Two electrons on a ring with a barrier

Two electrons (ħ = m = 1) move in the continuum on a ring of circumference 6, with −3 ≤ x ≤ 3, in the potential v(x) = 0.2χ[−0.5, 0.5], where χ is 1 on its interval and 0 elsewhere. They have the softened Coulomb repulsion w(r) = 1/√(r² + 0.25) along the chord r = (6/π)|sin(πΔx/6)|. E is the lowest singlet without flux. What does a flux Φ of half a quantum do?

Bounds, including those on w and one-electron levels, are rounded outwards (lower ones down, upper ones up). Tabulated gaps come from the printed numbers.

The lowest one-electron levels are:
Φ | orbital | free wavenumber | energy to first order in v | certified at least
0 | 1 | 0 | 0 + 0.033 | 0.029
0 | 2, 3 | ±(1/3)π | 0.548 + 0.033 ± 0.028 | 0.553, 0.610
½ | 1, 2 | ±(1/6)π | 0.137 + 0.033 ± 0.032 | 0.138, 0.198
Dropping w gives E ≥ 2 × 0.029 = 0.058, and w ≥ w(6/π) ≥ 0.506 raises that to 0.564.

A preliminary trial state gives E ≤ 0.85. Bazley's inequality w ≥ P[P(w + c)⁻¹P]⁻¹P − c holds for any projection P and shift c > 0. If P keeps the orbital products with energy under the cutoff 0.85 + c, all others stay at or above 0.85, and a finite matrix gives the bound. For the orbitals (1,1) alone, ⟨w⟩ ≈ 0.906 would become 1/0.9277 − 0.3 ≈ 0.778 at c = 0.3. The cutoff 1.15 keeps (1,1), (1,2), (1,3) and (2,2), where 1/(w + 0.3) ≈ [[0.928, 0, −0.038, −0.189], [0, 0.742, 0, 0], [−0.038, 0, 0.757, 0.023], [−0.189, 0, 0.023, 0.911]]. From unrounded entries and orbital energies, H becomes [[0.885, 0, 0.050, 0.232], [0, 1.631, 0, 0], [0.050, 0, 1.663, −0.023], [0.232, 0, −0.023, 1.954]], which gives 0.833. The final trial state's main configurations in the first eight orbitals have these uncertified weights.
orbitals | energy | in that matrix's lowest state | in the final trial state
(1,1) | 2 × 0.029 = 0.058 | 0.9543 | 0.9173
(2,2) | 2 × 0.553 = 1.106 | 0.0416 | 0.0450
(3,3) | 2 × 0.610 = 1.220 | left out | 0.0329
(1,3) | 0.029 + 0.610 = 0.639 | 0.0041 | 0.0045
all others | – | under 0.0005 | 0.0003

Rayleigh–Ritz gives upper bounds, and gaps are relative to w's effect, 0.783.
c | cutoff | states | lower | upper | gap | time
0.3 | 1.15 | 4 | 0.833 | 0.890 | 7.3% | 40 ms
3 | 3.85 | 12 | 0.8403 | 0.8423 | 0.26% | 50 ms
10 | 10.85 | 34 | 0.840775 | 0.840827 | 0.0066% | 50 ms
30 | 30.85 | 94 | 0.8407977 | 0.8408002 | 0.00032% | 60 ms
So 0.8407977 ≤ E ≤ 0.8408002. Even without w, the enclosures of the orbital energies would leave a gap of 7.3×10⁻⁷. The trial state has ⟨w⟩ ≈ 0.693 and largest natural occupations 1.842, 0.090, 0.067, under 0.001.

The same method encloses the other states.
state | bound without w | main orbitals and weight | lower | upper | minus E
lowest triplet at Φ = 0 | 0.582 | (1,2), over 99% | 1.1873826 | 1.1873848 | [0.3465824, 0.3465871]
lowest singlet at Φ = ½ | 0.276 | (1,1), 58% | 1.0906141 | 1.0906164 | [0.2498139, 0.2498187]
lowest triplet at Φ = ½ | 0.336 | (1,2), over 99% | 0.9433809 | 0.9433833 | [0.1025807, 0.1025856]
The flux raises the ground state by between 0.1025807 and 0.1025856. The ground state is a singlet at Φ = 0 and a triplet at Φ = ½.

Other repulsions give:
w | ground state at Φ = 0 | at Φ = ½ | shift
0.1/√(r² + 0.25) | singlet [0.14723, 0.14724] | singlet [0.37810, 0.37811] | [0.23086, 0.23088]
0.25/√(r² + 0.25) | singlet [0.27527, 0.27529] | triplet [0.49020, 0.49021] | [0.21491, 0.21494]
0.5/√(r² + 0.25) | singlet [0.47586, 0.47587] | triplet [0.64242, 0.64243] | [0.16655, 0.16657]
1.5/√(r² + 0.25) | singlet [1.17461, 1.17462] | triplet [1.24035, 1.24036] | [0.06573, 0.06575]